The saturation field of the spin-(1, 3/2) Heisenberg chain with single-ion anisotropy

Each cell n ∈ ℤ has spins aₙ and bₙ of lengths 1 and 3/2 (ħ = 1), and

H = H₀ − h Sᶻ_total, with H₀ = Σₙ [aₙ·bₙ + bₙ·aₙ₊₁ + (aᶻₙ)² + (bᶻₙ)²].

Bracket h_sat, the least h at which the polarized state is a ground state.

Upper bounds are rounded up.

The polarized state has ⟨H₀⟩ = 2 × 3/2 + 1 + 9/4 = 6.25 per cell. A magnon (one spin lowered by a step) of momentum k costs an eigenvalue of h + T, where the Hermitian matrix T has

T_aa = −4, T_bb = −4, T_ab = 0.5√6 (1 + e^(−ik)).

With u = cos k, det(h + T) = h² − 8h − 3u + 13. This is h² − 8h + 10 at k = 0 and (h − 4)² at k = π. Over all k, the largest root in h occurs at k = 0. Below it a magnon lowers the energy, so h_sat ≥ h₁ = 4 + √6 ≈ 6.4494897.

For each spin let ν = s − Sᶻ and β = S⁺/√(2s). Then, summing the quadratic form over sites, H = const + β†(h + T)β + V, with

V = Σₙ [ν(aₙ)ν(bₙ) + ν(bₙ)ν(aₙ₊₁) + (h − 2) ν(aₙ)(ν(aₙ) − 1)/2 + (h − 1) ν(bₙ)(ν(bₙ) − 1)/3].

Every part is nonnegative at h₁, so h_sat = h₁ exactly.

For comparison, H is the sum of the translates of

K = a₁·b₁ + b₁·a₂ + (1/2) [(aᶻ₁)² + (aᶻ₂)²] + (bᶻ₁)² − h[(1/2) (aᶻ₁ + aᶻ₂) + bᶻ₁],

whose polarized state lies below all its states with 1, 2, 3 and 4 magnons beyond h ≈ 6.44949, 5.545, 4.615 and 3.721 respectively (no larger number needs more than the highest of these), so h_sat ≤ 6.44949.

With coupling g on (aᶻₙ)² + (bᶻₙ)², the cluster b₁…b₃ confirms each h₁ as h_sat to 0.00001:

g | h₁ | reached at
−1 | 1 + √7 ≈ 3.6458 | k = 0
0.25 | (23 + √393)/8 ≈ 5.3530 | k = 0
0.5 | (13 + √97)/4 ≈ 5.7122 | k = 0
1.5 | (19 + √97)/4 ≈ 7.2122 | k = 0
2 | 8 | k = 0
3 | 7 + √7 ≈ 9.6458 | k = 0